Five neutrons in the 0i13/2 shell with a Gaussian force: bounds on the ground state

Five neutrons occupy one j = 13/2 orbit, a finite basis of 14 states, as in the simplest model of ¹⁸⁷Pb on a ¹⁸²Pb core. In MeV,
H = −2 n₀ − 1.19 n₂ − 0.64 n₄ − 0.39 n₆ − 0.27 n₈ − 0.19 n₁₀ − 0.16 n₁₂,
where n_J counts the pairs of angular momentum J = 0, 2, …, 12. The pair energies come, scaled and rounded, from an attraction ∝ exp(−r²/μ²) that acts only in even partial waves, with μ = 1 in units of the oscillator length. Bound E, the lowest of the 102 levels with any total spin I.

Bounds are rounded outwards (lower ones down, upper ones up), and the certificate's collected terms down. Gaps and percentages come from the printed numbers.

⟨H⟩ depends only on the mean n_J ≥ 0, so minimizing it under any conditions that every state obeys bounds E from below. There are 5·4/2 = 10 pairs, so E ≥ 10·(−2) = −20. That minimum has n₀ = 10.

The square of the rank-k multipole operator (k = 1, …, 13) can't be negative. Recoupled into pairs, it is G_k = 5 + 2 Σ R_k(J) n_J ≥ 0, with R_k(J) = −14{13/2 13/2 J; 13/2 13/2 k} (a 6j symbol). With v particles unpaired (the seniority), the quasi-spin Casimir gives n₀ = (5 − v)(11 − v)/28. The levels divide into 1 with v = 1, 20 with v = 3 and 81 with v = 5, so n₀ ≤ 10/7.

Of these 14 inequalities the minimum violates eight. Each step imposes the violated one that raises the bound most. Only the closest runners-up are named, and bounds come from the unrounded minima.
1. G₁₃ ≈ 5 − 2 n₀ − 1.3 n₂ − 0.4673 n₄ − 0.0885 n₆ − 0.008 n₈ − 0.0003 n₁₀ − 3×10⁻⁶ n₁₂ is −15 there. Imposing G₁₃ ≥ 0 gives E ≥ −7.37, at n₀ ≈ 2.15 and n₆ ≈ 7.85. In its place, G₁ (which was −15) would give −11.38, G₃ (which was −15) would give −11.45 and G₅ (which was −15) would give −12.92.
2. G₁ = 5 − (390 n₀ + 366 n₂ + 310 n₄ + 222 n₆ + 102 n₈ − 50 n₁₀ − 234 n₁₂)/195 is −8.24 there. Imposing G₁ ≥ 0 gives E ≥ −6.81, at n₀ ≈ 2.32, n₆ ≈ 4.10 and n₁₂ ≈ 3.58. In its place, G₁₁ (which was −5.8) would give −7.06, n₀ ≤ 10/7 would give −7.12 and G₇ (which was −3.9) would give −7.20.
3. Imposing n₀ ≤ 10/7 gives E ≥ −6.48, at n₀ = 10/7, n₂ ≈ 1.413, n₆ ≈ 3.456 and n₁₂ ≈ 3.703. In its place, G₁₁ (which was −3.0) would give −6.63.
4. G₅ = 5 − (184756 n₀ + 39083 n₂ − 81415 n₄ − 2886 n₆ + 64614 n₈ − 60159 n₁₀ + 73931 n₁₂)/92378 is −1.31 there. Imposing G₅ ≥ 0 gives E ≥ −6.46, at n₀ = 10/7, n₂ ≈ 0.97228, n₄ ≈ 1.4420, n₆ ≈ 2.3153 and n₁₂ ≈ 3.8419. In its place, G₇ (which was −0.056) would give −6.48.
5. G₃ = 5 − (48620 n₀ + 31603 n₂ + 2105 n₄ − 19994 n₆ − 16654 n₈ + 10725 n₁₀ + 17303 n₁₂)/24310 is −0.0763 there. Imposing G₃ ≥ 0 gives E ≥ −6.44, at n₀ = 10/7, n₂ ≈ 0.953, n₄ ≈ 1.42, n₆ ≈ 2.37 and n₁₂ ≈ 3.83.
Now all 14 hold, and G₁₃ is no longer tight. For a certificate, subtract the conditions with rounded multipliers, collect terms, and give all 10 pairs the lowest coefficient:
H ≥ H − 0.304 G₁ − 0.4 (10/7 − n₀) − 0.128 G₅ − 0.244 G₃
≥ −3.9515 − 0.2480 n₀ − 0.2481 n₂ − 0.2484 n₄ − 0.2486 n₆ − 0.1887 n₈ − 0.2437 n₁₀ − 0.2487 n₁₂
≥ −3.9515 − 10·0.2487 ≥ −6.44.
Leaving out one group at a time, the linear program falls to −12.93 without the odd-rank G_k and to −6.62 without seniority, and can spare the even-rank G_k.

Trial states in this sector bound E from above. The best vector in 102 determinants (10 ms), with n_J ≈ 1.43, 0.45, 0.92, 1.26, 1.57, 1.92, 2.45, gives E ≤ −5.65. (The state of seniority 1 does as well, to two decimals.) The best vector's excess of 0.79 MeV over −6.44 comes from the certificate's terms (multiplier times value in the unrounded state), led by 0.304·1.00 for G₁ (38%), 0.244·1.00 for G₃ (31%), 0.128·1.00 for G₅ (16%) and 0.06·1.57 for n₈ (12%).

For O of the form a†a†a† (T1) or a†a†a (T2), the three-body terms of O†O + OO† ≥ 0 cancel, which leaves 34 matrix conditions on the n_J, of size ≤ 7. Step 5 violates 18, above all T2 at rank 7/2. That one implies −54 n₀ + 17 n₂ + 79 n₄ + 26 n₆ + 16 n₈ + 130 n₁₀ − 72 n₁₂ ≥ 0, where step 5 has −163, and this cut alone gives −6.41. With all 34, a minimum (uncertified) has n_J ≈ 1.43, 0.95, 1.02, 1.47, 1.14, 1.32, 2.67.
conditions | E ≥ | gap | time
sum rules | −20.00 | 652% | <1 ms
linear program | −6.44 | 36% | 1 ms
+ T1 | −6.44 | 36% | 20 ms
+ T2 | −6.21 | 25% | 60 ms
Gaps to the upper bound are shares of the 2.20 MeV of binding below −3.45, the mean energy of all states. So −6.21 ≤ E ≤ −5.65 MeV, with the lower bound from the T2 row, whose own certificate isn't printed.

At fixed I, Σ J(J + 1) n_J is fixed too, and each spin gets its own two lower bounds and upper bound. Here are eight of them.
I | levels | linear program | + T1, T2 | E ≤
5/2 | 5 | −6.04 | −5.61 | −4.49
7/2 | 5 | −6.00 | −5.57 | −4.69
9/2 | 7 | −5.94 | −5.52 | −5.04
11/2 | 7 | −5.88 | −5.46 | −5.32
13/2 | 8 | −6.14 | −5.92 | −5.65
15/2 | 8 | −5.70 | −5.30 | −4.83
17/2 | 8 | −5.59 | −5.20 | −4.86
19/2 | 7 | −5.48 | −5.08 | −4.26
The ground state lies at or below −5.65. Run on all 22 possible spins, listed or not, the linear program leaves I ≤ 15/2 for it, the least bound among the rest being −5.59 at I = 17/2. Adding T1 and T2 proves that I = 13/2, the least bound among the rest being −5.63 at I = 3/2. The least of all the spins' bounds, at I = 13/2, sharpens the result to E ≥ −5.92 MeV.